Ground state of a quantum tree with six Dirichlet ends

The wires are AB, AC, AD, CE, EF, FG, FH, HI, IJ, CO, EO, HO, IO, JO, JO of length 1. On each, the Hamiltonian is −d²/dx². At an end marked O, ψ = 0. At the vertices A to J, ψ is continuous and its outgoing slopes add up to zero. Bound the lowest level λ₁.

Bounds are rounded outwards (lower ones down, upper ones up), and the tabulated energies are rounded up. Gaps come from the printed bounds.

The total length is 15, and cutting AB, AC, AD or FG would isolate a part from O, so rearrangement onto an interval with one free end gives λ₁ ≥ π²/900 ≥ 0.0109.

The torsion function w solves −w″ = 1. Its vertex values, named after the vertices, obey Σ(own − neighbour's)/ℓ = Σℓ/2, summed over a vertex's wires, of lengths ℓ:

6A − 2B − 2C − 2D = 3
−2A + 2B = 1
−2A + 6C − 2E = 3
−2A + 2D = 1
−2C + 6E − 2F = 3
−2E + 6F − 2G − 2H = 3
−2F + 2G = 1
−2F + 6H − 2I = 3
−2H + 6I − 2J = 3
−2I + 6J = 3

So (A, B, C, D, E, F, G, H, I, J) = (755, 819, 435, 819, 358, 447, 511, 280, 201, 131)/128.

wire | ℓ | w, with x from the first end | maximum | ∫w | ∫w²
AB | 1 | 755/128 + x − x²/2 | 6.398 at B | 6.232 | 38.86
AC | 1 | 755/128 − 2x − x²/2 | 5.898 at A | 4.732 | 22.91
AD | 1 | 755/128 + x − x²/2 | 6.398 at D | 6.232 | 38.86
CE | 1 | 435/128 − 13x/128 − x²/2 | 3.398 at C | 3.181 | 10.15
EF | 1 | 179/64 + 153x/128 − x²/2 | 3.492 at F | 3.228 | 10.46
FG | 1 | 447/128 + x − x²/2 | 3.992 at G | 3.826 | 14.66
FH | 1 | 447/128 − 103x/128 − x²/2 | 3.492 at F | 2.923 | 8.69
HI | 1 | 35/16 − 15x/128 − x²/2 | 35/16 at H | 1.962 | 3.88
IJ | 1 | 201/128 − 3x/64 − x²/2 | 1.570 at I | 1.380 | 1.93
CO | 1 | 435/128 − 371x/128 − x²/2 | 3.398 at C | 1.783 | 4.14
EO | 1 | 179/64 − 147x/64 − x²/2 | 2.797 at E | 1.482 | 2.85
HO | 1 | 35/16 − 27x/16 − x²/2 | 35/16 at H | 1.177 | 1.79
IO | 1 | 201/128 − 137x/128 − x²/2 | 1.570 at I | 0.868 | 0.96
JO | 1 | 131/128 − 67x/128 − x²/2 | 1.023 at J | 0.595 | 0.44
JO | 1 | 131/128 − 67x/128 − x²/2 | 1.023 at J | 0.595 | 0.44

For a positive function, the least value of −w″/w is a lower bound (Barta), so λ₁ ≥ 1/max w ≥ 0.1562. As a trial state, w gives λ₁ ≤ ∫w/∫w² ≈ 40.20/161.0, at most 0.2497.

Grounding one more vertex (ψ = 0 there) gives a lowest level of at most λ₂. The new torsion function peaks at 3.400 for A, 3.593 for B, 28/9 for C, 3.593 for D, 5 for E, 57/10 for F, 6.039 for G, 49/8 for H, 120/19 for I and 6.378 for J. With C grounded it has A = 5/2, B = 3, D = 3, E = 37/27, F = 47/18, G = 28/9, H = 50/27, I = 13/9, J = 53/54 and peaks at G, so Barta gives λ₂ ≥ 0.321.

With more digits, the energy of w is 40.195/161.02 ≈ 0.24963, and its variance is 15/161.02 − 0.24963² ≈ 0.03084. Temple's bound is 0.24963 − 0.03084/(0.321 − 0.24963), which leaves nothing. Each further step solves −v″ = w and replaces w by v. The table gives its energy and variance, and Temple's bound both with λ₂ ≥ 0.321 and with λ₂ ≥ 0.472, which an exact count of levels proves.

step | upper | variance | lower, with 0.321 | with 0.472 | smaller gap/upper | time so far
1 | 0.2497 | 0.03084 | no bound | 0.1109 | 56% | <1 ms
2 | 0.21432 | 0.00199 | 0.1956 | 0.2065 | 3.6% | 2 ms
3 | 0.20891 | 0.00034 | 0.2058 | 0.2076 | 0.63% | 4 ms
4 | 0.207887 | 6.44×10⁻⁵ | 0.20731 | 0.20764 | 0.12% | 7 ms

With the bound on λ₂ at 2.27 times the last energy, this converges slowly. On a wire of length ℓ, a solution of energy k² is fixed by its end values, which allows an exact count. The number of levels below k² is Σ⌊kℓ/π⌋ plus the number of negative Gaussian pivots of the vertex matrix with diagonal Σ cot kℓ and off-diagonals −1/sin kℓ.

Here every kℓ is below π, so only the pivots count.

k | pivots, A to J | count
0.4556 | 6.12, 1.20, 4.68, 0.161, 2.00, 3.55, 0.584, 1.03, 1.11, 1.47 | 0
0.4557 | 6.12, 1.20, 4.68, 0.161, 1.99, 3.53, 0.578, 0.965, 0.770, −0.582 | 1

The count alone gives 0.207571 ≤ λ₁ ≤ 0.207663. The iteration's best lower bound is sharper, so in all 0.20764 ≤ λ₁ ≤ 0.207663.